Sharing out the kinetic energy in HeH₂³⁺ as a bent triatomic

Nuclei 1–3, of charges 2, 1, 1, are fixed in the xy plane with R₁₂ = 1.5, R₂₃ = 1.5 and an angle of 75° at 2, which the x axis bisects. An electron in ℝ³, at distances r₁, r₂, r₃ from them, has H = −½Δ − 2/r₁ − 1/r₂ − 1/r₃ in atomic units. How well do fragments of fewer than 3 nuclei bound its ground energy E from below?

Bounds are rounded outwards (lower ones down, upper ones up). Gaps, and the percentages of them closed, come from the printed bounds.

The point group is Cs, and no two sites are equivalent. The distances are
site | to 1 | to 2 | to 3
1 | 0 | 1.5 | 1.83
2 | 1.5 | 0 | 1.5
3 | 1.83 | 1.5 | 0

If H is an average of Hamiltonians with charges on fewer sites, E is at least the average of their ground energies, since H's ground state is a trial state for each of these fragments. Single atoms do best with charge 4 each and the weights 1/2, 1/4 and 1/4, which gives E ≥ −8. For more sites, a search with linear programs picks weights, and charges in steps of 0.25. Pairs are certified in spheroidal coordinates.

With nearest-neighbour pairs:
−½Δ − 3/r₁ − 1/r₂ (sites 1.5 apart) ≥ −5.174, weight 2/3
−½Δ − 1/r₂ − 3/r₃ (sites 1.5 apart) ≥ −5.174, weight 1/3
The charges add up: (2/3)(3) = 2 on {1}; (2/3)(1) + (1/3)(1) = 1 on {2}; (1/3)(3) = 1 on {3}. So E ≥ −(2/3)(5.174) − (1/3)(5.174) ≥ −5.174.

With all pairs:
−½Δ − 2/r₁ − 2/r₂ (sites 1.5 apart) ≥ −3.644, weight 1/2
−½Δ − 2/r₁ − 2/r₃ (sites 1.83 apart) ≥ −3.320, weight 1/2
The charges add up: (1/2)(2) + (1/2)(2) = 2 on {1}; (1/2)(2) = 1 on {2}; (1/2)(2) = 1 on {3}. So E ≥ −(1/2)(3.644) − (1/2)(3.320) ≥ −3.482.

All 3 nuclei together, with 12 Sturmian shells each, give −3.292 ≤ E ≤ −3.277 in 1.1 s. Gaps are measured from −3.277.
fragments | site sets tried | lower | gap/(−E) | previous gap closed | added time
atoms | 3 | −8 | 144% | – | –
nearest-neighbour pairs | 2 | −5.174 | 58% | 60% | 0.2 s
all pairs | 3 | −3.482 | 6.3% | 89% | 90 ms

By weight, the chosen pairs are 1.67 apart, against 1.61 over all 3 pairs. Searching again without one pair takes −3.482 to −5.174 for {1,3} and −5.053 for {1,2}. The pair bound lets each fragment choose its own state, with these uncertified moments:
state | ⟨−½Δ⟩ | ⟨1/r⟩ at 1 | ⟨1/r⟩ at 2 | ⟨1/r⟩ at 3
{1,2}, charges 2, 2 | 1.90 | 1.39 | 1.39 | –
{1,3}, charges 2, 2 | 1.78 | 1.27 | – | 1.27
all 3 | 1.9 | 1.88 | 0.785 | 0.625

The nuclei repel by at least 3.095, so the −3.482 from all pairs, unlike the atoms' bound, puts this geometry above −2, the energy of He⁺ and 2 distant bare nuclei.